Power iteration with two-sided bounds for Rydberg atoms with blockade on a strip of three triangles

The bonds ⟨ij⟩ are 1–2, 1–3, 2–3, 2–4, 3–4, 3–5, 4–5. Each atom is 0 or 1 (excited, at energy δ), and bonded atoms are never both excited. Each allowed flip has amplitude −g. Enclose the lowest eigenvalue E₀ for
  (a) g = 1; δ = 0
  (b) g = 1 on site 3, 3 on sites 1, 5 and 2 elsewhere; δ = −3 on site 3 and 2 elsewhere
  (c) g = 1; δ = −2
  (d) g = 1; δ = −1

Bounds are rounded outwards (lower ones down, upper ones up). Percentages come from the rounded numbers as printed.

(a) No off-diagonal element is positive, so by Perron–Frobenius some ground state is nonnegative and has every symmetry. Up to the site permutation (1 5)(2 4), the amplitudes (with their weights) are ψ₁ on 00000 (1), ψ₂ on 10000 (2), ψ₃ on 01000 (2), ψ₄ on 00100 (1), ψ₅ on 10010 (2), ψ₆ on 10001 (1). The weight w counts the configurations that share an amplitude. H is symmetric for the squared norm Σ wψ², and ⟨H⟩ = Σ wψ(Hψ)/Σ wψ². On the amplitudes, H acts as
  (Hψ)₁ = −2ψ₂ − 2ψ₃ − ψ₄
  (Hψ)₂ = −ψ₁ − ψ₅ − ψ₆
  (Hψ)₃ = −ψ₁ − ψ₅
  (Hψ)₄ = −ψ₁
  (Hψ)₅ = −ψ₂ − ψ₃
  (Hψ)₆ = −2ψ₂

For any positive ψ, E₀ lies between the least and the greatest ratio Hψ/ψ (Collatz–Wielandt), taken entry by entry. A well-chosen constant minus H amplifies the ground state. Apply 2 − H repeatedly, removing common factors. Each row gives valid bounds, rounded outwards, with the first entry that sets each, and the best are kept:
ψ | Hψ | least ratio | greatest ratio
(1, 1, 1, 1, 1, 1) | (−5, −3, −2, −1, −2, −2) | −5.0000 (ψ₁) | −1.0000 (ψ₄)
(7, 5, 4, 3, 4, 4) | (−21, −15, −11, −7, −9, −10) | −3.0000 (ψ₁) | −2.2500 (ψ₅)
(35, 25, 19, 13, 17, 18) | (−101, −70, −52, −35, −44, −50) | −2.8858 (ψ₁) | −2.5882 (ψ₅)
(171, 120, 90, 61, 78, 86) | (−481, −335, −249, −171, −210, −240) | −2.8129 (ψ₁) | −2.6923 (ψ₅)
(823, 575, 429, 293, 366, 412) | (−2301, −1601, −1189, −823, −1004, −1150) | −2.8089 (ψ₄) | −2.7431 (ψ₅)
The last ψ has ⟨H⟩ = −6204902/2230166 ≤ −2.7822.

Hence −2.8089 ≤ E₀ ≤ −2.7822, a gap of 0.96% of the trial energy's depth below the best unsymmetrized configuration (at 0). Numerically (uncertified) E₀ ≈ −2.7824, so the lower bound has over 99% of the slack.

(b) Now
  (Hψ)₁ = −6ψ₂ − 4ψ₃ − ψ₄
  (Hψ)₂ = −3ψ₁ + 2ψ₂ − 2ψ₅ − 3ψ₆
  (Hψ)₃ = −2ψ₁ + 2ψ₃ − 3ψ₅
  (Hψ)₄ = −ψ₁ − 3ψ₄
  (Hψ)₅ = −2ψ₂ − 3ψ₃ + 4ψ₅
  (Hψ)₆ = −6ψ₂ + 4ψ₆

Apply 6 − H repeatedly:
ψ | Hψ | least ratio | greatest ratio
(1, 1, 1, 1, 1, 1) | (−11, −6, −3, −4, −1, −2) | −11.0000 (ψ₁) | −1.0000 (ψ₅)
(17, 12, 9, 10, 7, 8) | (−118, −65, −37, −47, −23, −40) | −6.9412 (ψ₁) | −3.2857 (ψ₅)
(220, 137, 91, 107, 65, 88) | (−1293, −780, −453, −541, −287, −470) | −5.8773 (ψ₁) | −4.4153 (ψ₅)
The last ψ has ⟨H⟩ = −717183/130143 ≤ −5.5107.

Hence −5.8773 ≤ E₀ ≤ −5.5107, a gap of 15% of the trial energy's depth below the best unsymmetrized configuration (at −3). Numerically E₀ ≈ −5.5407, so the lower bound has 92% of the slack.

(c) Now
  (Hψ)₁ = −2ψ₂ − 2ψ₃ − ψ₄
  (Hψ)₂ = −ψ₁ − 2ψ₂ − ψ₅ − ψ₆
  (Hψ)₃ = −ψ₁ − 2ψ₃ − ψ₅
  (Hψ)₄ = −ψ₁ − 2ψ₄
  (Hψ)₅ = −ψ₂ − ψ₃ − 4ψ₅
  (Hψ)₆ = −2ψ₂ − 4ψ₆

Apply −1 − H repeatedly:
ψ | Hψ | least ratio | greatest ratio
(1, 1, 1, 1, 1, 1) | (−5, −5, −4, −3, −6, −6) | −6.0000 (ψ₅) | −3.0000 (ψ₄)
(4, 4, 3, 2, 5, 5) | (−16, −22, −15, −8, −27, −28) | −5.6000 (ψ₆) | −4.0000 (ψ₁)
(12, 18, 12, 6, 22, 23) | (−66, −93, −58, −24, −118, −128) | −5.5653 (ψ₆) | −4.0000 (ψ₄)
(54, 75, 46, 18, 96, 105) | (−260, −405, −242, −90, −505, −570) | −5.4286 (ψ₆) | −4.8148 (ψ₁)
(206, 330, 196, 72, 409, 465) | (−1124, −1740, −1007, −350, −2162, −2520) | −5.4564 (ψ₁) | −4.8611 (ψ₄)
The last ψ has ⟨H⟩ = −4740204/893039 ≤ −5.3079.

Hence −5.4286 ≤ E₀ ≤ −5.3079, a gap of 9.2% of the trial energy's depth below the best unsymmetrized configuration (at −4). Numerically E₀ ≈ −5.3122, so the lower bound has 96% of the slack.

(d) Now
  (Hψ)₁ = −2ψ₂ − 2ψ₃ − ψ₄
  (Hψ)₂ = −ψ₁ − ψ₂ − ψ₅ − ψ₆
  (Hψ)₃ = −ψ₁ − ψ₃ − ψ₅
  (Hψ)₄ = −ψ₁ − ψ₄
  (Hψ)₅ = −ψ₂ − ψ₃ − 2ψ₅
  (Hψ)₆ = −2ψ₂ − 2ψ₆

Apply −H repeatedly:
ψ | Hψ | least ratio | greatest ratio
(1, 1, 1, 1, 1, 1) | (−5, −4, −3, −2, −4, −4) | −5.0000 (ψ₁) | −2.0000 (ψ₄)
(5, 4, 3, 2, 4, 4) | (−16, −17, −12, −7, −15, −16) | −4.2500 (ψ₂) | −3.2000 (ψ₁)
(16, 17, 12, 7, 15, 16) | (−65, −64, −43, −23, −59, −66) | −4.1250 (ψ₆) | −3.2857 (ψ₄)
(65, 64, 43, 23, 59, 66) | (−237, −254, −167, −88, −225, −260) | −3.9688 (ψ₂) | −3.6461 (ψ₁)
(237, 254, 167, 88, 225, 260) | (−930, −976, −629, −325, −871, −1028) | −3.9539 (ψ₆) | −3.6931 (ψ₄)
The last ψ has ⟨H⟩ = −1614134/417573 ≤ −3.8655.

Hence −3.9539 ≤ E₀ ≤ −3.8655, a gap of 4.7% of the trial energy's depth below the best unsymmetrized configuration (at −2). Numerically E₀ ≈ −3.8669, so the lower bound has 98% of the slack.